Bounds on the magnetization curve of the spin-1 Heisenberg antiferromagnet on a 1/6-depleted simple cubic lattice, J = (1, 1/4, 1, 1/4)

Spins 1 sit on an infinite simple cubic lattice with 1/6 of its sites removed. Its 3D cell has five sites (A1, A2, B1, B2, C), and B2(−1,0,0) is B2 shifted by (−1,0,0) cells. Each cell's twelve bonds form four symmetry classes:
class 1, J₁ = 1: A1–B2, A1–B2(−1,0,0), A1–B2(0,−1,0), A1–B2(−1,−1,0), A2–B1, A2–B1(−1,0,0), A2–B1(0,−1,0), A2–B1(−1,−1,0) (making sheets)
class 2, J₂ = 1/4: B1–B2 (making dimers)
class 3, J₃ = 1: A1–C, A2–C(0,0,−1) (making three-site paths)
class 4, J₄ = 1/4: A1–A2 (making dimers)
H = Σ J Sᵢ·Sⱼ − h Σ Sᶻᵢ counts each bond once, with ħ = 1. Bound the ground-state energy per site e at every h ≥ 0, and the field h* at which all spins become polarized.

Decimal bounds and ranges are rounded outwards (lower ends down, upper ends up). Gaps come from the rounded bounds.

Let c₁, c₂, c₃, c₄ be the mean of ⟨S·S⟩ over each class, and m that of ⟨Sᶻ⟩, which by site letter is m = (2/5)m(A) + (2/5)m(B) + (1/5)m(C). Then e = (8/5)c₁ + (1/20)c₂ + (2/5)c₃ + (1/20)c₄ − hm. A piece with total spin T has Tᶻ ≤ T, so any rising line under its levels, plotted against T, is an operator inequality in Tᶻ. Averaged over the piece's symmetry copies, it holds for these means in any state. S₁, S₂, … are a piece's spins as listed, and a sum of spins shares its letter with its quantum number.

The bond A1–B2 has levels −2, −1, 1 at T = 0, 1, 2, so c₁ ≥ max[−2, m(A) + m(B) − 2, 2m(A) + 2m(B) − 3].
The bond B1–B2 likewise gives c₂ ≥ max[−2, 2m(B) − 2, 4m(B) − 3].
The bond A1–C likewise gives c₃ ≥ max[−2, m(A) + m(C) − 2, 2m(A) + 2m(C) − 3].
The bond A1–A2 likewise gives c₄ ≥ max[−2, 2m(A) − 2, 4m(A) − 3].
(a) On the five-arm star {A1, B2, C, B2(−1,0,0), B2(0,−1,0), B2(−1,−1,0)}, K = S₂+…+S₆ and T = S₁+K give S₁·K = (1/2)T(T+1) − (1/2)K(K+1) − 1. Its lowest level for each T is −2, −3, −4, −5, −6, −1, 5 at T = 0, 1, 2, 3, 4, 5, 6, and Tᶻ averages to m(A) + 4m(B) + m(C). So
  4c₁ + c₃ ≥ max[−6, 5m(A) + 20m(B) + 5m(C) − 26, 6m(A) + 24m(B) + 6m(C) − 31].
(b) On the square {A1, A1(1,0,0), B2, B2(0,−1,0)} (opposite corners first), K = S₁+S₂, L = S₃+S₄ and T = K+L give K·L = (1/2)T(T+1) − (1/2)L(L+1) − (1/2)K(K+1). Its lowest level for each T is −6, −5, −3, 0, 4 at T = 0, 1, 2, 3, 4, and Tᶻ averages to 2m(A) + 2m(B). So
  4c₁ ≥ max[−6, 2m(A) + 2m(B) − 6, 4m(A) + 4m(B) − 7, 6m(A) + 6m(B) − 9, 8m(A) + 8m(B) − 12].
(c) On the two-arm star {A1, B2, C}, K = S₂+S₃ and T = S₁+K give S₁·K = (1/2)T(T+1) − (1/2)K(K+1) − 1. Its lowest level for each T is −2, −3, −1, 2 at T = 0, 1, 2, 3, and Tᶻ averages to m(A) + m(B) + m(C). So
  c₁ + c₃ ≥ max[−3, 2m(A) + 2m(B) + 2m(C) − 5, 3m(A) + 3m(B) + 3m(C) − 7].

Minimizing e under these, with c₁ ≤ 1, c₂ ≤ 1, c₃ ≤ 1, c₄ ≤ 1, |m(A)| ≤ 1, |m(B)| ≤ 1 and |m(C)| ≤ 1, gives a broken line:
h | optimal c₁, c₂, c₃, c₄ | optimal m(A), m(B), m(C) | e ≥
0 to 1/4 | −5/4, −2, −1, −2 | 0, 0, 1 | −13/5 − (1/5)h
1/4 to 2 | −9/7, −9/7, −6/7, −13/7 | 1/14, 5/14, 1 | −179/70 − (13/35)h
2 to 4 | −5/4, −5/4, −1, −7/4 | 1/8, 3/8, 7/8 | −51/20 − (3/8)h
4 to 21/4 | −5/4, −1, −3/4, −2 | 0, 1/2, 1 | −49/20 − (2/5)h
21/4 to 43/8 | −1, −1, −1/2, −3/2 | 1/4, 1/2, 1 | −77/40 − (1/2)h
43/8 to 125/16 | −3/4, −1/2, −1/4, −5/4 | 3/8, 5/8, 1 | −111/80 − (3/5)h
125/16 to 8 | −1/2, −1/3, 0, −1 | 1/2, 2/3, 1 | −13/15 − (2/3)h
8 to 19/2 | 0, 2/3, 1/2, −2/3 | 7/12, 11/12, 1 | 1/5 − (4/5)h
above 19/2 | 1, 1, 1, 1 | 1, 1, 1 | 21/10 − h
As e is concave in h, and its slope is at least −1, only the corners need proof, each by a positive combination of the inequalities. For example:
  h = 0: e = (1/20)c₂ + (1/20)c₄ + (2/5)(4c₁ + c₃) ≥ −1/10 − 1/10 − 12/5 = −13/5
  h = 21/4: e = (1/4)(−m(C)) + (1/20)(c₂ − 2m(B)) + (1/20)(c₄ − 2m(A)) + (6/5)(c₁ − m(A) − m(B)) + (2/5)(c₁ + c₃ − 2m(A) − 2m(B) − 2m(C)) ≥ −1/4 − 1/10 − 1/10 − 21/10 − 2 = −91/20
  h = 19/2: e = (7/10)(−m(C)) + (6/5)(c₁ − 2m(A) − 2m(B)) + (1/20)(c₂ − 4m(B)) + (1/20)(c₄ − 4m(A)) + (2/5)(c₁ + c₃ − 3m(A) − 3m(B) − 3m(C)) ≥ −7/10 − 18/5 − 3/20 − 3/20 − 14/5 = −37/5

Trial states give upper bounds. In the cone state the spins have azimuth 0° at A1, 180° at A2, 0° at B1, 180° at B2, 180° at C, advancing by 0°, 0° and 180° per cell along the axes, and one polar angle θ. So e ≤ −(21/10) sin²θ + (21/10) cos²θ − h cos θ, which is least at cos θ = (5/42)h, up to 1.
State 1 has all spins up: c₁ = 1, c₂ = 1, c₃ = 1, c₄ = 1 and m = 1, so e ≤ 21/10 − h.

The pieces are added one at a time below. Gaps are relative to 2.100, the size of the trial energy at h = 0. The last column is what the inequalities allow once e is at most the trial energy, before that is rounded.
h | e ≥ from bonds | with (a) | with (b) | with (c) | e ≤ | gap | m over its saturated value
0 | −4.200 | −2.600 | −2.600 | −2.600 | −2.100 (cone) | 24% | ≤ 0.47
2 | −4.450 | −3.500 | −3.350 | −3.300 | −2.338 (cone) | 46% | ≤ 0.65
4 | −4.850 | −4.500 | −4.188 | −4.050 | −3.052 (cone) | 48% | 0.11 to 0.79
6 | −5.650 | −5.500 | −5.138 | −4.988 | −4.242 (cone) | 36% | 0.27 to 0.91
8 | −6.850 | −6.686 | −6.335 | −6.200 | −5.909 (cone) | 14% | 0.49 to 1.00

Above h = 19/2 the lower bound equals the polarized state's energy, so h* ≤ 19/2. The cone is lower than that state up to h = 42/5. Small tilts εu, with u = 7, −7, 6, −6, −2 on A1, A2, B1, B2, C and reversed with each step along the third axis, do better. As Σ(uᵢ − uⱼ)² is 1352, 144, 162 and 196 by class, they change a cell's energy by ε²/2 times hΣSᵢuᵢ² − ΣJSᵢSⱼ(uᵢ − uⱼ)² = 174h − 1599, which is negative for h < 533/58. So 9.189 ≤ h* ≤ 9.500.